Sharing out the kinetic energy in H₆⁵⁺ as a piece of the simple cubic lattice

Nuclei 1–6, each of charge 1, are fixed at (0,0,1), (0,1,1), (1,1,1), (2,1,1), (3,1,0) and (3,1,1), in units of 0.6. An electron in ℝ³, at distances r₁, …, r₆ from them, has H = −½Δ − 1/r₁ − … − 1/r₆ in atomic units. How well do fragments of fewer than 6 nuclei bound its ground energy E from below?

Bounds are rounded outwards (lower ones down, upper ones up). Gaps, and the percentages of them closed, come from the printed bounds.

The point group C₂ makes the sites within {1,5}, {2,6} and {3,4} equivalent. The distances are
site | to 1 | to 2 | to 3 | to 4 | to 5 | to 6
1 | 0 | 0.6 | 0.849 | 1.34 | 1.99 | 1.90
2 | 0.6 | 0 | 0.6 | 1.2 | 1.90 | 1.8
3 | 0.849 | 0.6 | 0 | 0.6 | 1.34 | 1.2

If H is an average of Hamiltonians with charges on fewer sites, E is at least the average of their ground energies, since H's ground state is a trial state for each of these fragments. If each fragment's weight is shared among its images under C₂, it's enough to match the total charges 2 on {1,5}, 2 on {2,6} and 2 on {3,4}. Single atoms do best with charge 6 each and the weights 1/3, 1/3 and 1/3, which gives E ≥ −18. For more sites, a search with linear programs picks weights, and charges in steps of 0.5. Beyond pairs it skips some sets of sites, favouring the most spread out. Pairs are certified in spheroidal coordinates, larger fragments by Birman–Schwinger.

With nearest-neighbour pairs:
−½Δ − 3/r₁ − 3/r₂ (sites 0.6 apart) ≥ −10.403, weight 2/3
−½Δ − 3/r₃ − 3/r₄ (sites 0.6 apart) ≥ −10.403, weight 1/3
The charges add up: (2/3)(3) = 2 on {1,5}; (2/3)(3) = 2 on {2,6}; (1/3)(6) = 2 on {3,4}. So E ≥ −(2/3)(10.403) − (1/3)(10.403) ≥ −10.403.

With all pairs:
−½Δ − 3/r₁ − 3/r₄ (sites 1.34 apart) ≥ −7.145, weight 2/3
−½Δ − 3/r₂ − 3/r₆ (sites 1.8 apart) ≥ −6.334, weight 1/3
The charges add up: (2/3)(3) = 2 on {1,5}; (1/3)(6) = 2 on {2,6}; (2/3)(3) = 2 on {3,4}. So E ≥ −(2/3)(7.145) − (1/3)(6.334) ≥ −6.875.

With triples:
−½Δ − 1.5/r₁ − 2/r₃ − 2.5/r₅ (sites 0.849, 1.99, 1.34 apart) ≥ −5.868, weight 1/9
−½Δ − 1.5/r₁ − 2/r₃ − 2/r₆ (sites 0.849, 1.90, 1.2 apart) ≥ −5.504, weight 4/9
−½Δ − 2/r₁ − 2/r₃ − 2.5/r₆ ≥ −6.677, weight 4/9
The charges add up: (1/9)(4) + (4/9)(1.5) + (4/9)(2) = 2 on {1,5}; (4/9)(2) + (4/9)(2.5) = 2 on {2,6}; (1/9)(2) + (4/9)(2) + (4/9)(2) = 2 on {3,4}. So E ≥ −(1/9)(5.868) − (4/9)(5.504) − (4/9)(6.677) ≥ −6.066.

With quadruples:
−½Δ − 1/r₁ − 1.5/r₂ − 1.5/r₄ − 1.5/r₅ (sites 0.6, 1.34, 1.99, 1.2, 1.90, 0.849 apart) ≥ −4.985, weight 1/5
−½Δ − 1.5/r₁ − 1.5/r₂ − 2/r₄ − 1.5/r₅ ≥ −6.369, weight 2/5
−½Δ − 1.5/r₁ − 1.5/r₃ − 1/r₄ − 1.5/r₆ (sites 0.849, 1.34, 1.90, 0.6, 1.2, 0.6 apart) ≥ −5.607, weight 1/5
−½Δ − 2/r₂ − 1/r₃ − 1/r₄ − 2/r₆ (sites 0.6, 1.2, 1.8, 0.6, 1.2, 0.6 apart) ≥ −6.255, weight 1/5
The charges add up: (1/5)(2.5) + (2/5)(3) + (1/5)(1.5) = 2 on {1,5}; (1/5)(1.5) + (2/5)(1.5) + (1/5)(1.5) + (1/5)(4) = 2 on {2,6}; (1/5)(1.5) + (2/5)(2) + (1/5)(2.5) + (1/5)(2) = 2 on {3,4}. So E ≥ −(1/5)(4.985) − (2/5)(6.369) − (1/5)(5.607) − (1/5)(6.255) ≥ −5.917.

All 6 nuclei together, with 10 Sturmian shells each, give −5.7500 ≤ E ≤ −5.7438 in 2.2 s. Gaps are measured from −5.7438.
fragments | site sets tried | lower | gap/(−E) | previous gap closed | added time
atoms | 3 | −18 | 213% | – | –
nearest-neighbour pairs | 3 | −10.403 | 81% | 62% | 40 ms
all pairs | 9 | −6.875 | 20% | 76% | 0.2 s
triples | 8 | −6.066 | 5.6% | 72% | 12 s
quadruples | 7 | −5.917 | 3.0% | 46% | 23 s

By weight, the chosen pairs are 1.49 apart, against 1.16 over all 15 pairs. Searching again without one pair and its equivalents takes −6.875 to −7.053 for {1,4} and −6.961 for {2,6}. The pair bound lets each fragment choose its own state, with these uncertified moments:
state | ⟨−½Δ⟩ | ⟨1/r⟩ at 1,5 | ⟨1/r⟩ at 2,6 | ⟨1/r⟩ at 3,4
{1,4}, charges 3, 3 | 3.94 | 1.85 | – | 1.85
{2,6}, charges 3, 3 | 4.03 | – | 1.73 | –
all 6 | 2.0 | 1.02 | 1.18 | 1.67
On average they pay 3.97 of kinetic energy for 10.8 of attraction, where the real state pays 2.0 for 7.7.

The nuclei repel by at least 15.95, so the −10.403 from nearest-neighbour pairs, unlike the atoms' bound, puts this geometry above −0.5, the energy of hydrogen and 5 distant bare nuclei.